Local energies of the spin-(1, ½) XXZ two-leg ladder

Each cell n ∈ ℤ has spins aₙ and bₙ of lengths 1 and ½ (ħ = 1), and

H = Σₙ [aˣₙaˣₙ₊₁ + aʸₙaʸₙ₊₁ + bˣₙbˣₙ₊₁ + bʸₙbʸₙ₊₁ + 2 (aᶻₙaᶻₙ₊₁ + bᶻₙbᶻₙ₊₁) − 0.5 (aˣₙbˣₙ + aʸₙbʸₙ) − aᶻₙbᶻₙ].

Bound the ground-state energy per cell, e, by Barta's inequality with Jastrow functions.

Bounds are rounded outwards (lower ones down, upper ones and ⟨H⟩ up). Gaps come from the printed bounds.

Turning a₁, b₁, a₃, b₃, … by π about z leaves no positive off-diagonal element. The ground state is then nonnegative, so for any ψ > 0, e is an average of the local energy Hψ/ψ per cell over configurations, and at least its minimum. For spins of length s and z component m, put ψ = φ Π √binomial(2s, s + m). A step from m to m ± 1 then contributes s ∓ m in place of a square root. A pattern lists the sites in the order a₁, b₁, a₂, … and repeats. In patterns, +, 0 and − are m = 1, 0 and −1.

For φ = 1 the local energy is 2 on +↑, 2.5 on +↓, −0.75 on 0↑, 0.75 on +↑+↓, −3.75 on +↑−↑, −5.5 on +↑−↓ and −5 on +↓−↑, and a search of all patterns finds nothing lower than −5.5.

For φ = Πₙ u^((aᶻₙ)²), lowering aᶻₙ and raising aᶻₙ₊₁ multiplies φ by u^(−2aᶻₙ + 2aᶻₙ₊₁ + 2); lowering bᶻₙ and raising bᶻₙ₊₁, by 1; lowering aᶻₙ and raising bᶻₙ, by u^(−2aᶻₙ + 1) (with the values before the move).

pattern | local energy | at u = 5/3
+↑ | 2 | 2.0000
+↓ | 3 − 0.5u⁻¹ | 2.7000
0↑ | 0.5 − 0.25u − u² | −2.6944
+↑+↓ | 1 − 0.25u⁻¹ | 0.8500
+↑−↓ | −3.5 − 2u⁻² | −4.2200
+↓−↑ | −2.5 − 2u⁻² − 0.5u⁻¹ | −3.5200
0↑0↓ | −1 − 0.25u − u² | −4.1944

Each piece of the local energy depends on at most three consecutive spins, so a configuration is a path through overlapping words, and the lowest is a cycle. The table shows a few, including the lowest from a search of them all, the pattern +↑−↓, so e ≥ −4.22.

For φ = Πₙ u^((aᶻₙ)²) v^(2 aᶻₙbᶻₙ) w^(2 bᶻₙaᶻₙ₊₁), lowering aᶻₙ and raising aᶻₙ₊₁ multiplies φ by u^(−2aᶻₙ + 2aᶻₙ₊₁ + 2) v^(−2bᶻₙ + 2bᶻₙ₊₁) w^(−2bᶻₙ₋₁ + 2bᶻₙ); lowering bᶻₙ and raising bᶻₙ₊₁, by v^(−2aᶻₙ + 2aᶻₙ₊₁) w^(−2aᶻₙ₊₁ + 2aᶻₙ₊₂); lowering aᶻₙ and raising bᶻₙ, by u^(−2aᶻₙ + 1) v^(2aᶻₙ − 1) w^(−2bᶻₙ₋₁ + 2aᶻₙ₊₁).

pattern | local energy | at u = 18/11, v = 3/2, w = 23/17
+↑ | 2 | 2.0000
+↓ | 3 − 0.5u⁻¹vw³ | 1.8649
0↑ | 0.5 − 0.25uv⁻¹w − u² | −2.5467
+↑+↓ | 1 − 0.25u⁻¹vw | 0.6900
+↑−↓ | −3 − 2u⁻²v⁻²w² − 0.5v⁻⁴w⁴ | −3.9386
+↓−↑ | −2 − 2u⁻²v²w⁻² − 0.5(u⁻¹vw⁻³ + v⁴w⁻⁴) | −3.8587
0↑0↓ | −1 − 0.25uv⁻¹w⁻¹ − 0.5(u²v⁻²w² + u²v²w⁻²) | −3.9365
0↑0↑0↓0↓ | −0.25 − 0.125(uv⁻¹w⁻¹ + uv⁻¹w) − 0.25(u²v⁻² + u²w⁻² + u²w² + u²v²) | −3.9301

With words of five spins, the search finds no cycle below the pattern +↑−↓, so e ≥ −3.9386.

For φ = Πₙ u^(aᶻₙaᶻₙ₊₁) v^(2 bᶻₙbᶻₙ₊₁), lowering aᶻₙ and raising aᶻₙ₊₁ multiplies φ by u^(−aᶻₙ₋₁ + aᶻₙ − aᶻₙ₊₁ + aᶻₙ₊₂ − 1); lowering bᶻₙ and raising bᶻₙ₊₁, by v^(−2bᶻₙ₋₁ + 2bᶻₙ₊₂); lowering aᶻₙ and raising bᶻₙ, by u^(−aᶻₙ₋₁ − aᶻₙ₊₁) v^(2bᶻₙ₋₁ + 2bᶻₙ₊₁).

pattern | local energy | at u = 1/2, v = 3/5
+↑ | 2 | 2.0000
+↓ | 3 − 0.5u⁻²v⁻² | −2.5556
0↑ | 0.5 − u⁻¹ − 0.25v⁻² | −2.1944
+↑+↓ | 1.5 − 0.25u⁻²v² − 0.5v² | 0.9600
+↑−↓ | −3 − 0.5v² − 2u³ | −3.4300
+↓0↓−↑0↑ | −0.125 − u⁻¹ − 0.25v⁻² | −2.8194
+↓−↑0↑0↓ | −0.25 − 0.125(u⁻³ + u⁻¹) − 0.25v⁻² − 1.375u | −2.8819

With words of seven spins, the search finds no cycle below the pattern +↑−↓, so e ≥ −3.43.

A matrix-product state of bond dimension 32 gives e ≤ −3.209. Each row below optimizes one factor for every product of z components of its type and of even degree. Distances count places in the order above. The factors printed above were simplified, so a row of the same type can do better. A gap is the distance to −3.209 as a fraction of |e| ≈ 3.209.

products | factors | e ≥ | gap | some lowest patterns | ⟨H⟩ in ψ | time
one site | 1 | −4.216 | 31% | +↑−↓, 0↑0↓ | −1.246 | 0.01 s
pairs, distance ≤ 1 | 3 | −3.920 | 22% | +↑−↓, +↓−↑, 0↑0↓ | −0.339 | 0.01 s
pairs, distance ≤ 2 | 5 | −3.277 | 2.1% | +↑−↓, +↓0↓−↑0↑, +↓−↑0↑0↓ | −2.576 | 0.04 s
pairs, distance ≤ 3 | 7 | −3.261 | 1.6% | +↑−↓, +↓−↑, +↑−↓+↓−↑ | −2.612 | 0.09 s
pairs, distance ≤ 4 | 9 | −3.256 | 1.5% | +↓, −↑, +↑−↓ | −2.612 | 0.4 s
degree ≤ 4, distance ≤ 2 | 9 | −3.275 | 2.1% | +↑−↓, 0↑0↓, +↑+↓−↓−↑ | −2.597 | 0.06 s
degree ≤ 4, distance ≤ 3 | 19 | −3.243 | 1.1% | +↑−↓, +↓−↑, 0↑0↓ | −2.666 | 0.4 s

So local energies and that state give −3.243 ≤ e ≤ −3.209. The lower bound comes from the optimized factors of the row “degree ≤ 4, distance ≤ 3”, by a separate certificate that is not printed. For comparison, locally translation-invariant density matrices on seven spins give e ≥ −3.223 (2 s), a gap of 0.014, which is 2.4 times narrower than the 0.034 of local energies. Altogether, with those density matrices, −3.223 ≤ e ≤ −3.209.